Spin conditions in density-matrix bounds: boron trichloride (BCl₃) with B–Cl1 at 2.1 Å, (8e, 8o)

The model geometry is planar D3h, with these bond lengths in Å: each B–Cl 1.74. From there B–Cl1 is set to 2.1 Å, the pieces moving rigidly. H is the Coulomb Hamiltonian of 8 electrons in the 8 natural orbitals of a CASSCF/cc-pVDZ solution, averaged equally over ³A₁ and ¹A₁, with 24 inner orbitals (11 a₁, 2 a₂, 3 b₁, 8 b₂) kept full. This finite model is defined by its integrals in double precision, and its lower bounds say nothing about the continuum.

Orbitals (C2v labels; main atomic weights):
1 (b₂): σ(B–Cl2, B–Cl3); Cl2/Cl3 3p 70%, B 2p 28%
2 (a₁): σ(B–Cl2, B–Cl3); Cl2/Cl3 3p 67%, B 2s 28%
3 (a₁): σ(B–Cl1); Cl1 3p 76%, B 2p 17%
4 (b₁): Cl1 3pπ
5 (b₁): π*(B–Cl); B 2p 80%, Cl2/Cl3 3p 12%
6 (a₁): σ*(B–Cl1); B 2s 35%, B 2p 29%, Cl1 3p 20%
7 (b₂): σ*(B–Cl2, B–Cl3); B 2p 47%, Cl2/Cl3 3p 26%, non-valence 17%
8 (a₁): σ*(B–Cl2, B–Cl3); B 2p 28%, Cl2/Cl3 3p 26%, B 2s 20%, non-valence 18%

The determinant Φ with occupations |22211000⟩ and unpaired spins up lies at −1403.0625 hartree. E is H's lowest triplet eigenvalue, in millihartree (mEh) from there, and −E will be called the correlation energy. How much does each way of imposing the spin tighten the lower bound, and can the bounds order the triplet and the singlet of this H?

Energy bounds are rounded outwards (lower ones down, upper ones up), unless marked ≈. The gaps and percentages that follow come from the printed numbers.

⟨H⟩ is linear in the one- and two-electron density matrices (the moments), so its minimum under conditions that every state obeys is a lower bound, here certified in interval arithmetic. The minimizing moments are called the optimum. With annihilators a, occupations n = a†a and their total N, ⟨B†B⟩ ≥ 0 for any linear combination B of monomials aa (D), a†a† (Q) or a†a (G). For aaa (T1) or a†aa (T2), the three-electron terms cancel in ⟨B†B + BB†⟩ ≥ 0. T2′ is ⟨B†B + CC†⟩ ≥ 0, where C is of type a†aa and B adds single annihilators to it.

Full CI (584 ³A₁ functions) gives a state Ψ with the leading weights |22211000⟩ 0.934, |22111100⟩ 0.022, |22120100⟩ 0.014, |11211011⟩ 0.0048, |21211100⟩ 0.0040, |22011200⟩ 0.0031 and occupations 1.981, 1.978, 1.953, 1.015, 0.985, 0.056, 0.016, 0.016. Ψ proves E ≤ −59.244 and is numerically exact, so a lower bound's gap to that is its own slack. The lowest singlet (¹A₁, led by |22220000⟩ 0.930, |22120100⟩ 0.026) is at most −276.213, the lowest quintet (⁵B₂, led by |12211100⟩ 0.891, |12211001⟩ 0.036) is at most 319.3 and the lowest septet (⁷B₂, led by |12111101⟩ 0.537, |11211101⟩ 0.297) is at most 902.0.

With only ⟨X(N − 8)⟩ = 0, for X = 1 or a†a, every spin is admitted, so the singlet caps the bound at −276.213. ⟨X(S_z − 1)⟩ = 0 admits every S ≥ 1. ⟨S²⟩ = 2 on spin-averaged moments admits mixtures, such as 5/6 singlet and 1/6 septet (5/6×0 + 1/6×12 = 2). Those trial states give 5/6×(−276.213) + 1/6×902.0 ≈ −79.8, which is below E and caps that bound. One can also fix ⟨S²⟩ together with any S_z of the triplet. In the top component, S_z = 1, which is Ψ's and has 5 ↑ and 3 ↓ electrons, ⟨S₋S₊⟩ = 2 − 1×2 = 0, so ⟨XS₊⟩ = 0 as well.

Lower bounds on E, with gaps over the correlation energy (– was not run):
imposed | moments | DQG | DQG+T1 | DQG+T1+T2′ | seconds | ⟨S²⟩ at DQG
no spin | 352 | −283 (378%) | −279 (371%) | −277 (368%) | 0.1/0.2/1.5 | 0.00
S², averaged | 352 | −131.4 (122%) | −103.8 (75%) | −101.2 (71%) | 0.09/0.2/1.3 | 2.00
S_z = 1 alone | 876 | −63.90 (7.9%) | −60.476 (2.1%) | – | 0.5/1.0 | 2.00
S², S_z = 0 | 876 | −131.4 (122%) | −103.8 (75%) | – | 0.4/0.9 | 2.00
S², S_z = 1, S₊ | 876 | −63.80 (7.7%) | −60.452 (2.0%) | −59.309 (0.11%) | 0.5/1/8.0 | 2.00

The top component closes 94% of the averaged DQG gap. In a true triplet, the projection theorem gives that component's n↑, n↓ = n/2 ± 1/2 ⟨s·S⟩ for an orbital with occupation n and spin s. At the DQG optima (uncertified):
orbital | n↑, n↓ in Ψ | top component | averaged n | averaged ⟨s·S⟩ | implied n↑, n↓
1 | 0.991, 0.990 | 0.990, 0.983 | 1.866 | 0.206 | 1.036, 0.830
2 | 0.990, 0.987 | 0.989, 0.987 | 1.896 | 0.154 | 1.025, 0.871
3 | 0.985, 0.968 | 0.984, 0.961 | 1.851 | 0.202 | 1.027, 0.825
4 | 0.999, 0.015 | 0.999, 0.024 | 1.706 | 0.450 | 1.078, 0.628
5 | 0.981, 0.004 | 0.966, 0.006 | 0.276 | 0.432 | 0.354, −0.078
6 | 0.038, 0.019 | 0.054, 0.021 | 0.253 | 0.332 | 0.293, −0.040
7 | 0.008, 0.008 | 0.009, 0.009 | 0.077 | 0.116 | 0.097, −0.020
8 | 0.008, 0.008 | 0.010, 0.009 | 0.075 | 0.107 | 0.091, −0.016
No triplet has n₁↑ = 1.036, n₂↑ = 1.025, n₃↑ = 1.027, n₄↑ = 1.078, n₅↓ = −0.078, n₆↓ = −0.040, n₇↓ = −0.020 or n₈↓ = −0.016.

Even in the top component, the DQG optimum violates T1, for example on orbitals 1 [σ(B–Cl2, B–Cl3)], 4 [Cl1 3pπ] and 5 [π*(B–Cl)]. For B = a₅↑a₄↓a₁↓ (braces are anticommutators), {B†, B} = n₁↓n₄↓n₅↑ + (1−n₁↓)(1−n₄↓)(1−n₅↑) = 1 − n₁↓ − n₄↓ − n₅↑ + n₁↓n₄↓ + n₁↓n₅↑ + n₄↓n₅↑ has the mean 0.001 in Ψ, but −0.003 in that optimum. Alone, this inequality gives E ≥ −63.78, closing 0.4% of the gap.

There too, the DQG optimum violates T2, for example on orbitals 3 [σ(B–Cl1)], 5 [π*(B–Cl)] and 6 [σ*(B–Cl1)]. For B = a†₅↑a₆↓a₃↓, {B†, B} = n₃↓(1−n₅↑)n₆↓ + (1−n₃↓)n₅↑(1−n₆↓) = n₅↑ − n₃↓n₅↑ + n₃↓n₆↓ − n₅↑n₆↓ has the mean 0.001 in Ψ, but −0.003 in that optimum. Alone, this inequality gives E ≥ −63.76, closing 0.9% of the gap.

With averaged moments, the DQG optimum violates T1, for example on orbitals 3 [σ(B–Cl1)], 4 [Cl1 3pπ] and 6 [σ*(B–Cl1)]. Take B₁ = a₆↓a₄↑a₃↑ and B₂ = a₆↑a₄↓a₃↑.
rounded mean of | averaged Ψ | DQG
{B₁†, B₁} = n₃↑n₄↑n₆↓ + (1−n₃↑)(1−n₄↑)(1−n₆↓) = 1 − n₃↑ − n₄↑ − n₆↓ + n₃↑n₄↑ + n₃↑n₆↓ + n₄↑n₆↓ | 0.016 | 0.029
{B₂†, B₂} = n₃↑n₄↓n₆↑ + (1−n₃↑)(1−n₄↓)(1−n₆↑) | 0.008 | 0.013
{B₁†, B₂} = [n₃↑ + (1−n₃↑)]a†₄↑a†₆↓a₆↑a₄↓ = a†₄↑a†₆↓a₆↑a₄↓ | 0.002 | 0.038
In the last column the cross term's size exceeds the Cauchy–Schwarz limit √(0.029×0.013) = 0.019. For B = B₁ − B₂, ⟨B†B + BB†⟩ = 0.029 + 0.013 − 2×0.038 = −0.034, against 0.020 in the averaged Ψ.

The singlet is bounded with averaged moments and ⟨S²⟩ = 0. With the top component's bounds and the two trial energies, that encloses its height above the triplet.
conditions | singlet ≥ | at least | at most
DQG | −282.59 | −282.59 − (−59.244) = −223.346 | −276.213 − (−63.80) = −212.413
DQG+T1 | −277.986 | −277.986 − (−59.244) = −218.742 | −276.213 − (−60.452) = −215.761
DQG+T1+T2′ | −276.370 | −276.370 − (−59.244) = −217.126 | −276.213 − (−59.309) = −216.904
DQG proves that the singlet is the lower of the two in these orbitals, and the last rung pins the splitting to a width of 0.222, or 0.10% of the trial energies' difference.